An electron in a plane with charges 2 and −3 at a separation of 0.6: a moment bootstrap for the energy, and which identities to add

An electron moves in the xz plane around two fixed point charges on the z axis: A, of charge 2, at z = −0.3, and B, of charge −3, at z = 0.3. Its distances are a from A and b from B. E is the ground-state energy. In atomic units, without the constant Coulomb energy between A and B,
  H = −∇²/2 + V, with V = 3/b − 2/a.
A large variational calculation gives E ≈ −3.03435 (computed), and the continuum starts at 0. The task is to prove a lower bound without a basis set.

The configurations are |a − b| ≤ 0.6 ≤ a + b. Let c = (a² + b² − 0.36)/(2ab), the cosine of the angle between the directions to A and B. The lowest state is unique and has no nodes, so it is a function of a and b. With Δ = ∇²,
  |∇a|² = 1, |∇b|² = 1, ∇a·∇b = c, Δa = 1/a, Δb = 1/b.

Let ψ be the lowest state, ⟨X⟩ the mean of X with weight |ψ|², and g = ∇ ln ψ. For any function f, ⟨f(H − E)⟩ = 0, which after integrating by parts reads
  ⟨f|g|²/2 + f(V − E) − Δf/4⟩ = 0.
For any vector field Y, integrating by parts gives
  ⟨Y·g + div Y/2⟩ = 0,
where div(h∇v) = ∇h·∇v + hΔv. Here Y and ∇f must stay bounded near the charges, have no jumps, and grow at most like a power, so that no boundary term is left. The bootstrap keeps a few of these identities, forgets that they come from a wave function, and allows any probability distribution of the configuration and of g that satisfies them. The bound is the lowest energy of any allowed distribution. An identity that this distribution already satisfies can't improve it alone. One that it violates may not either, if other distributions tie with it. To prove a bound, add the identities with multipliers, so that f and Y become sums. Completing the square in g gives
  ⟨f(V − E) − Δf/4 + div Y/2 − |Y|²/(2f)⟩ ≤ 0, provided that f ≥ 0.
So if the function in these brackets is nowhere negative with E₀ in place of E, then (E − E₀)⟨f⟩ ≥ 0, and E ≥ E₀. “Proved” means that this was verified rigorously for all configurations by Bernstein subdivision. Proved bounds are rounded down, and the gaps and their percentages come from the bounds and E as printed. Limits are for ε → 0⁺, and a vanishing probability can still add to a mean that is large there. The distributions are rounded, so they meet even the kept identities only to within about 3% of their terms.

Each round scans a list of 28 simple identities for single additions, taking each f with its matching Y. It also looks for groups, by adding all the identities up to some degree and, if they gain, dropping the least useful in turn. It sets aside additions that gain too little, are numerically doubtful, or would bring more than 6 new identities or 17 in all. Of the rest it keeps the one with the largest estimate of ln(old gap/new gap)/(n + 1), even if another has a better bound. Here n is the number of identities added, and the gap is to the computed E. Any other additions shown are picked afterwards, and only if their bounds are worse and don't nearly tie. The tests on the distributions also come afterwards, and play no part in the choice.

Start with (1), (2) and (3):
  (1) f = 1: ⟨|g|²⟩/2 + 3⟨1/b⟩ − 2⟨1/a⟩ − E = 0.
  (2) Y = ∇a: ⟨∇a·g⟩ + ⟨1/a⟩/2 = 0.
  (3) Y = ∇b: ⟨∇b·g⟩ + ⟨1/b⟩/2 = 0.
With f = 1 and Y = 4.04∇a − 0.65∇b, E ≥ −5.8 is proved, which leaves a gap of 2.8 to the computed E.

Round 1. Some of the candidate identities:
  (4) f = b: ⟨b|g|²⟩/2 − ⟨1/b⟩/4 + 3 − 2⟨b/a⟩ − E⟨b⟩ = 0.
Adding identities to those kept so far would give (computed):
  (4): E ≥ −3.35
Keep (4). With f = 1 + 0.5b and Y = 5.25∇a − 0.31∇b, E ≥ −3.36 is proved, which leaves a gap of 0.33.
The allowed distribution with the lowest energy is about this one (computed), which no wave function has:
  probability 0.65 at a = 0.177, b = 0.777 (on the axis, on the side of A), with g = −3.78∇a + 0.22∇b
  probability 0.35 at a = 0.0865, b = 0.5135 (between A and B, on the side of A), with g = −4.18∇a + 0.25∇b

Round 2. Some of the candidate identities, tested on this distribution with E = −3.36:
  (5) Y = a∇b: ⟨a∇b·g⟩ + ⟨a/b⟩/2 + ⟨c⟩/2 = 0.
    Here the left side is −0.275 + 0.104 + 0.150 ≈ −0.021.
  (6) f = a: ⟨a|g|²⟩/2 − ⟨1/a⟩/4 − 2 + 3⟨a/b⟩ − E⟨a⟩ = 0.
    Here the left side is 1.03 − 1.93 − 2.00 + 0.62 + 0.49 ≈ −1.79.
  (7) Y = b∇a: ⟨b∇a·g⟩ + ⟨b/a⟩/2 + ⟨c⟩/2 = 0.
    Here the left side is −2.59 + 2.47 + 0.15 ≈ 0.03.
Adding identities to those kept so far would give (computed):
  (5): E ≥ −3.34
  (6): E ≥ −3.27
  (7): E ≥ −3.33
Keep (6). With f = 1 − 0.06a + 0.6b and Y = 5.42∇a − 0.32∇b, E ≥ −3.28 is proved, which leaves a gap of 0.25.
The allowed distribution with the lowest energy is about this one (computed), which no wave function has:
  probability 0.53 at a = 0.154, b = 0.754 (on the axis, on the side of A), with g = −3.76∇a + 0.22∇b
  probability 0.35 at a = 0.084, b = 0.516 (between A and B, on the side of A), with g = −4.15∇a + 0.25∇b
  probability 0.12 at a = 1.3, b = 0.7 (on the axis, on the side of B), with g = −4.04∇a + 0.24∇b

Round 3. Some of the candidate identities, tested on this distribution with E = −3.28:
  (8) Y = b∇b: ⟨b∇b·g⟩ + 1 = 0.
    Here the left side is −0.94 + 1.00 ≈ 0.06.
  (9) f = b²: ⟨b²|g|²⟩/2 − 1 − 2⟨b²/a⟩ + 3⟨b⟩ − E⟨b²⟩ = 0.
    Here the left side is 3.21 − 1.00 − 6.22 + 1.99 + 1.49 ≈ −0.53.
  (10) f = ab: ⟨ab|g|²⟩/2 − ⟨a/b⟩/4 − ⟨b/a⟩/4 + 3⟨a⟩ − 2⟨b⟩ − ⟨c⟩/2 − E⟨ab⟩ = 0.
    Here the left side is 1.32 − 0.10 − 1.20 + 0.80 − 1.33 − 0.15 + 0.61 ≈ −0.05.
  (11) f = a²: ⟨a²|g|²⟩/2 − 1 + 3⟨a²/b⟩ − 2⟨a⟩ − E⟨a²⟩ = 0.
    Here the left side is 1.57 − 1.00 + 0.93 − 0.53 + 0.71 ≈ 1.68.
  (12) Y = a²∇a: ⟨a²∇a·g⟩ + 3⟨a⟩/2 = 0.
    Here the left side is −0.826 + 0.401 ≈ −0.425.
  (13) Y = a²∇b: ⟨a²∇b·g⟩ + ⟨a²/b⟩/2 + ⟨ac⟩ = 0.
    Here the left side is −0.804 + 0.156 + 0.208 ≈ −0.440.
Adding identities to those kept so far would give (computed):
  (8): E ≥ −3.264
  (11), (12) and (13): E ≥ −3.258
  (9), (10) and (11): E ≥ −3.180
Keep (9), (10) and (11). Leaving one of them out would give, for example (computed):
  (9) and (10) alone: E ≥ −3.216
  (9) and (11) alone: E ≥ −3.232
With f = 1 − 0.36a + 1.15b + 0.07a² + 0.4ab − 0.47b² and Y = 6.024∇a − 0.439∇b, E ≥ −3.183 is proved, which leaves a gap of 0.15.

Round 4. Some of the candidate identities:
  (14) Y = ab∇a: ⟨ab∇a·g⟩ + ⟨b⟩ + ⟨ac⟩/2 = 0.
  (15) f = b³: ⟨b³|g|²⟩/2 − 9⟨b⟩/4 − 2⟨b³/a⟩ + 3⟨b²⟩ − E⟨b³⟩ = 0.
  (16) Y = b³∇a: ⟨b³∇a·g⟩ + ⟨b³/a⟩/2 + 3⟨b²c⟩/2 = 0.
  (17) Y = b³∇b: ⟨b³∇b·g⟩ + 2⟨b²⟩ = 0.
Adding identities to those kept so far would give (computed):
  (14): no gain (meaning under about 1% of what is left to gain)
  (15), (16) and (17): E ≥ −3.109
  (7): no gain
Keep (15), (16) and (17). Leaving one of them out would give, for example (computed):
  (15) and (16) alone: E ≥ −3.115
With f = 1 − 0.18a + 2.01b − 0.02a² + 0.2ab − 1.13b² + 0.17b³ and Y = (7.308 + 0.04b³)∇a + (−0.42 − 0.2b³)∇b, E ≥ −3.112 is proved, which leaves a gap of 0.078.
The allowed distribution with the lowest energy is about this one (computed), which no wave function has:
  probability 0.658 at a = 0.225, b = 0.748 (on the side of A), with g = −3.79∇a + 0.26∇b
  probability 0.18 at a = 0.23, b = 0.37 (between A and B, on the side of A), with g = −4.65∇a + 0.27∇b
  probability 0.077 at a = 0.87, b = 1.33 (on the side of A), with g = −3.47∇a + 0.42∇b
  probability 0.072 at a = 0.0185, b = 0.5815 (between A and B, on the side of A), with g = −4.02∇a + 0.25∇b
  probability 0.013 at a = 1.1, b = 0.5 (on the axis, on the side of B), with g = −4.48∇a + 0.27∇b

Round 5. Some of the candidate identities, tested on this distribution with E = −3.112:
  (5) as above.
    Here the left side is −0.419 + 0.196 + 0.161 ≈ −0.062.
  (7) as above.
    Here the left side is −2.62 + 2.43 + 0.16 ≈ −0.03.
  (12) as above.
    Here the left side is −0.412 + 0.408 ≈ −0.004.
  (18) Y = ab∇b: ⟨ab∇b·g⟩ + ⟨a⟩ + ⟨bc⟩/2 = 0.
    Here the left side is −0.486 + 0.272 + 0.180 ≈ −0.034.
  (8) as above.
    Here the left side is −1.07 + 1.00 ≈ −0.07.
Adding identities to those kept so far would give (computed):
  (5): E ≥ −3.079
  (7): E ≥ −3.087
  (12): no gain
  (18): E ≥ −3.077
  (8): E ≥ −3.098
Keep (18). With f = 1 − 0.038a + 2.341b − 0.355a² + 0.31ab − 1.925b² + 0.5b³ and Y = (7.202 + 0.7b³)∇a + (−0.445 − 3ab + 0.3b³)∇b, E ≥ −3.079 is proved, which leaves a gap of 0.045.
The allowed distribution with the lowest energy is about this one (computed), which no wave function has:
  probability 0.474 at a = 0.15, b = 0.7 (on the side of A), with g = −3.95∇a + 0.35∇b
  probability 0.17 at a = 0.48, b = 0.79 (on the side of A), with g = −3.95∇a + 0.75∇b
  probability 0.14 at a = 0.245, b = 0.355 (between A and B, on the side of A), with g = −4.5∇a + 0.43∇b
  probability 0.098 at a = 0.68, b = 1.28 (on the axis, on the side of A), with g = −4.4∇a + 1.2∇b
  probability 0.091 at a = 0.027, b = 0.573 (between A and B, on the side of A), with g = −4.06∇a + 0.24∇b
  probability 0.027 at a = 0.66, b = 0.48 (on the side of B), with g = −4.4∇a + 0.82∇b

Round 6. Some of the candidate identities, tested on this distribution with E = −3.079:
  (7) as above.
    Here the left side is −2.61 + 2.41 + 0.17 ≈ −0.03.
  (5) as above.
    Here the left side is −0.385 + 0.197 + 0.168 ≈ −0.020.
  (8) as above.
    Here the left side is −1.03 + 1.00 ≈ −0.03.
Adding identities to those kept so far would give (computed):
  (7): E ≥ −3.072
  (5): E ≥ −3.072
  (5) and (7): E ≥ −3.068
  (8): E ≥ −3.076
Keep (5) and (7). With f = 1 − 0.08a + 1.305b − 0.26a² + 0.24ab − 1.49b² + 0.53b³ and Y = (6.149 − 1.3b + 0.5b³)∇a + (−0.5076 − a − 0.6ab + 0.24b³)∇b, E ≥ −3.069 is proved, which leaves a gap of 0.035.
One more round was tried, but did not end in a better proved bound.

With 14 identities, the gap is 1.3% of the first one, and 1.1% of the binding energy.